Certifying the spin gap of an 11-site piece of the triangular lattice in the attractive Hubbard model

The sites, with one orbital each, lie on a triangular grid:

   1   2
 3       4   5
   6   7       8
     9  10  11

The 14 nearest-neighbour bonds are 1–2, 4–5, 6–7, 9–10–11, 1–3, 2–4, 3–6, 4–7, 5–8, 6–9, 7–9, 7–10 and 8–11. The Hamiltonian is H = −t Σ hᵢⱼ + Σ εᵢnᵢ + U Σ nᵢ↑nᵢ↓, where hᵢⱼ = Σσ (c†ᵢσ cⱼσ + h.c.) hops along a bond. Here t = 1 and U = −2, so energies are in units of t. The site energy εᵢ is 1 on sites 2 and 5, and 0 elsewhere.

For 10 electrons in this finite lattice model, E(S) is the lowest energy with total spin S. Which spin lies lowest, and by how much?

Bounds are rounded outwards (lower ones down, upper ones up). Gaps and percentages come from the rounded numbers.

The one-electron levels are −2.876, −1.532, −1.367, −1, −0.347, 0.622, 1, 1.224, 1.807, 1.879 and 2.590, so 10 free electrons close a shell below a gap of 0.969. Site by site, the frontier orbitals are (0.41, 0.30, −0.16, 0, −0.30, −0.46, 0, −0.41, 0, 0.46, 0.16) at −0.347 and (0.33, 0.16, −0.37, −0.27, 0.16, −0.11, −0.15, 0.33, 0.58, −0.11, −0.37) at 0.622. Lieb's theorem for attraction gives a singlet ground state, but not the size of the gap. The table has the first four of the six possible spins.

S | multiplets | free electrons | E(S) ≤ (Lanczos vector)
0 | 60,984 | −14.24 | −19.814
1 | 98,010 | −13.28 | −18.494
2 | 45,375 | −11.28 | −15.645
3 | 8,470 | −8.68 | −12.026

The trial states suggest Δ = E(1) − E(0) ≈ 1.320, but a positive lower bound on Δ needs a lower bound on E(1) above −19.814. We minimize ⟨H⟩ over moments for which ⟨A†B⟩ is a positive semidefinite matrix, and verify the dual solution in interval arithmetic. The sector enters as ⟨A†Z⟩ = 0 for Z = Σnᵢ − 10 and the total Sᶻ − S and S⁺, which annihilate a multiplet's top state. Moments are averaged over the symmetry (1↔8, 2↔5, 3↔11, 6↔10). Rung 0 draws A and B from 1, cᵢσ, nᵢ, nᵢ↑nᵢ↓, cᵢ↑cᵢ↓ and the spins Sᵢ, and each later rung adds a family, all together with adjoints, spin-rotated images and i ↔ j.

rung | added | moments | seconds | E(0) ≥ | E(1) ≥ | Δ ≥ | Δ ≤
0 | – | 227 and 412 | 0.2 | −24.245 | −21.276 | −1.462 | 5.751
1 | nᵢ↓cᵢ↑ on the 11 sites | 316 and 590 | 0.2 | −20.177 | −19.004 | 0.810 | 1.683
2 | c†ⱼ↓cᵢ↑cᵢ↓ on the 14 bonds | 740 and 1435 | 2.0 | −20.135 | −18.861 | 0.953 | 1.641
3 | nᵢcⱼ↑ on the 14 bonds | 1444 and 2824 | 11 | −19.962 | −18.646 | 1.168 | 1.468
4 | c†ᵢσ cⱼσ′ and cᵢσ cⱼσ′ on the 14 bonds | 1871 and 4019 | 23 | −19.960 | −18.642 | 1.172 | 1.466

Rung 1 is the first to prove Δ > 0, and the last bracket is 22% as wide as the expected gap. For the other spins, rung 0 without the condition on S⁺ gives E(S) ≥ −17.276 for all S ≥ 2. So the ground state is a singlet, and these bounds put every other spin at least 1.172 higher. The differences of each rung's two lower bounds, 1.173, 1.274, 1.316 and 1.318 from rung 1 on, are only estimates. At rung 2, a rotation-invariant mixture with only ⟨S²⟩ ≥ 2 has 740 moments and gives E(1) ≥ −20.135, a loss of 1.274. Keeping Sᶻ = 1 but dropping the condition on S⁺ gives −18.861, with no loss at these digits.

Some uncertified moments at rung 4, beside the symmetry-averaged trial states', are:

moment | S = 0, optimum | S = 0, trial | S = 1, optimum | S = 1, trial
⟨Sᶻ₁⟩ | 0.000 | 0.000 | 0.133 | 0.142
⟨Sᶻ₂⟩ | 0.000 | 0.000 | 0.053 | 0.048
⟨Sᶻ₃⟩ | 0.000 | 0.000 | 0.108 | 0.110
⟨Sᶻ₄⟩ | 0.000 | 0.000 | 0.051 | 0.042
⟨Sᶻ₆⟩ | 0.000 | 0.000 | 0.110 | 0.112
⟨Sᶻ₇⟩ | 0.000 | 0.000 | 0.032 | 0.023
⟨Sᶻ₉⟩ | 0.000 | 0.000 | 0.109 | 0.109
⟨h₁₂⟩ | 1.005 | 0.993 | 0.967 | 0.949
⟨h₁₃⟩ | 1.266 | 1.293 | 1.146 | 1.148
⟨h₂₄⟩ | 0.959 | 0.955 | 0.895 | 0.887
⟨h₃₆⟩ | 1.175 | 1.164 | 1.111 | 1.126
⟨h₄₇⟩ | 0.960 | 0.967 | 0.963 | 0.961
⟨h₆₇⟩ | 0.795 | 0.802 | 0.777 | 0.774
⟨h₆₉⟩ | 0.923 | 0.928 | 0.848 | 0.843
⟨h₇₉⟩ | 1.019 | 0.998 | 1.009 | 1.048
electrons per orbital at −0.347 | 1.832 | 1.895 | 1.046 | 0.995
electrons per orbital at 0.622 | 0.139 | 0.077 | 0.908 | 0.973
electrons per orbital at 1.000 | 0.081 | 0.069 | 0.108 | 0.037
electrons per orbital at 1.224 | 0.044 | 0.037 | 0.069 | 0.057

For other values of U the first rungs give these lower bounds on Δ.

U | E(0) ≤ | E(1) ≤ | difference | rung 1 | rung 2
−8 | −43.945 | −38.823 | 5.122 | 3.257 | 3.804
1 | −11.993 | −11.114 | 0.879 | 0.672 | 0.711
2 | −10.087 | −9.280 | 0.807 | 0.159 | 0.251
4 | −7.280 | −6.672 | 0.608 | −0.785 | −0.649
8 | −4.523 | −4.240 | 0.283 | −1.573 | −1.461
16 | −2.733 | −2.594 | 0.139 | −1.737 | −1.685